Rydberg blockade on an 18-site patch of the triangular lattice, at detuning Δ = 1

18 atoms sit on a triangular grid of spacing 1 (dots are empty):
 .   .   1   .   .
   2   3   4   .
 .   .   5   6   7
   8   9  10  11
12  13  14  15   .
   .  16  17   .
 .   .  18   .   .
A radius of 1.9 blockades 59 pairs. No such pair may be doubly excited. In units of half the Rabi frequency, H = −Σ σˣᵢ − Δk on the allowed configurations, where k counts excited atoms and Δ = 1. Bound the lowest energy E₀.

Bounds, including those on Hψ/ψ, ⟨k⟩ and the cliques' levels, are rounded outwards (lower ones down, upper ones up). Widths come from the printed bounds.

Keeping the blockade only inside the cliques {1,2,3,5}, {4,6,7,10}, {8,9,12,13}, {11,15}, {14,16,17,18} enlarges the space, which can only lower the energy. Each clique is then a superatom whose drive grows as √size, with lowest level −(1 + √(1 + 4×4))/2 > −2.562 and −(1 + √(1 + 4×2))/2 = −2, so E₀ ≥ −4×2.562 − 2 = −12.248.

Off-diagonal elements are ≤ 0, so E₀ ≥ min Hψ/ψ for any ψ > 0 (Barta). The N(k) configurations with k excitations leave at most F(k) atoms free to be excited. Take ψ = 0.69ᵏ. Then Hψ/ψ (last column) is lowest for an excited set that leaves the most free:
k | N | such a set | its free atoms | F | −k/0.69 − k − 0.69F ≥
0 | 1 | {} | {1…18} | 18 | −12.42
1 | 18 | {18} | {1…13,15} | 14 | −12.11
2 | 94 | {12,18} | {1…7,10,11,15} | 10 | −11.8
3 | 176 | {7,15,18} | {1,2,3,5,8,12,13} | 7 | −12.18
4 | 115 | {7,12,15,18} | {1,2,3,5} | 4 | −12.56
5 | 17 | {1,7,8,15,18} | {} | 0 | −12.25
So this ψ gives E₀ ≥ −12.56. From above, ψ = 0.7ᵏ weights the rows by N×0.49ᵏ ≈ 1, 8.82, 22.6, 20.7, 6.63, 0.480. The unrounded weights give ⟨k⟩ ≥ 2.408, so E₀ ≤ −(1 + 2/0.7)⟨k⟩ ≤ −9.28.

Now let ψ be any function of k. Barta gives E₀ ≥ −12.23 if every ratio r(k) = ψ(k+1)/ψ(k) has F(k)r(k) ≤ 12.23 − k − k/r(k−1). Rounding each down:
  r(0) = 12.23/18 → 0.679
  r(1) = (12.23 − 1 − 1/0.679)/14 → 0.696
  r(2) = (12.23 − 2 − 2/0.696)/10 → 0.735
  r(3) = (12.23 − 3 − 3/0.735)/7 → 0.735
  r(4) = (12.23 − 4 − 4/0.735)/4 → 0.696
and finally 12.23 − 5 − 5/0.696 ≈ 0.046 ≥ 0. This is a tridiagonal eigenproblem with squared off-diagonals (k+1)F(k) = 18, 28, 30, 28, 20. Rayleigh's upper bound replaces F(k) by its mean (k+1)N(k+1)/N(k), giving 18, 2²×94/18 ≈ 20.9, 3²×176/94 ≈ 16.9, 4²×115/176 ≈ 10.5, 5²×17/115 ≈ 3.70.

Barta's and Rayleigh's bounds, each optimized separately, with parameters counted after symmetry and widths relative to the 4.9398 that driving provably gains below −5:
  ψ(k), from the two tridiagonal eigenvalues (5 parameters): [−12.2203, −9.3762], 58%
  a factor per excited atom (18 parameters, 0.1 s): [−11.7572, −9.8558], 38%
  × a function of k (22 parameters): [−11.0471, −9.8707], 24%
  × a factor per free atom (39 parameters, 0.2 s): [−10.2437, −9.9304], 6.3%
  × pair factors at distance 2 in the blockade graph (106 parameters, 1 s): [−10.0496, −9.9369], 2.3%
  eigenvector (all 421 configurations): [−9.9399, −9.9398]

Elsewhere ψ(k) gives [−3.74, −3.37] at Δ = −4, [−9.33, −7.28] at Δ = 0, [−15.74, −12.40] at Δ = 2 and [−100.99, −100.18] at Δ = 20. For large Δ the ends approach −5Δ − 20/Δ and −5Δ − 3.70/Δ.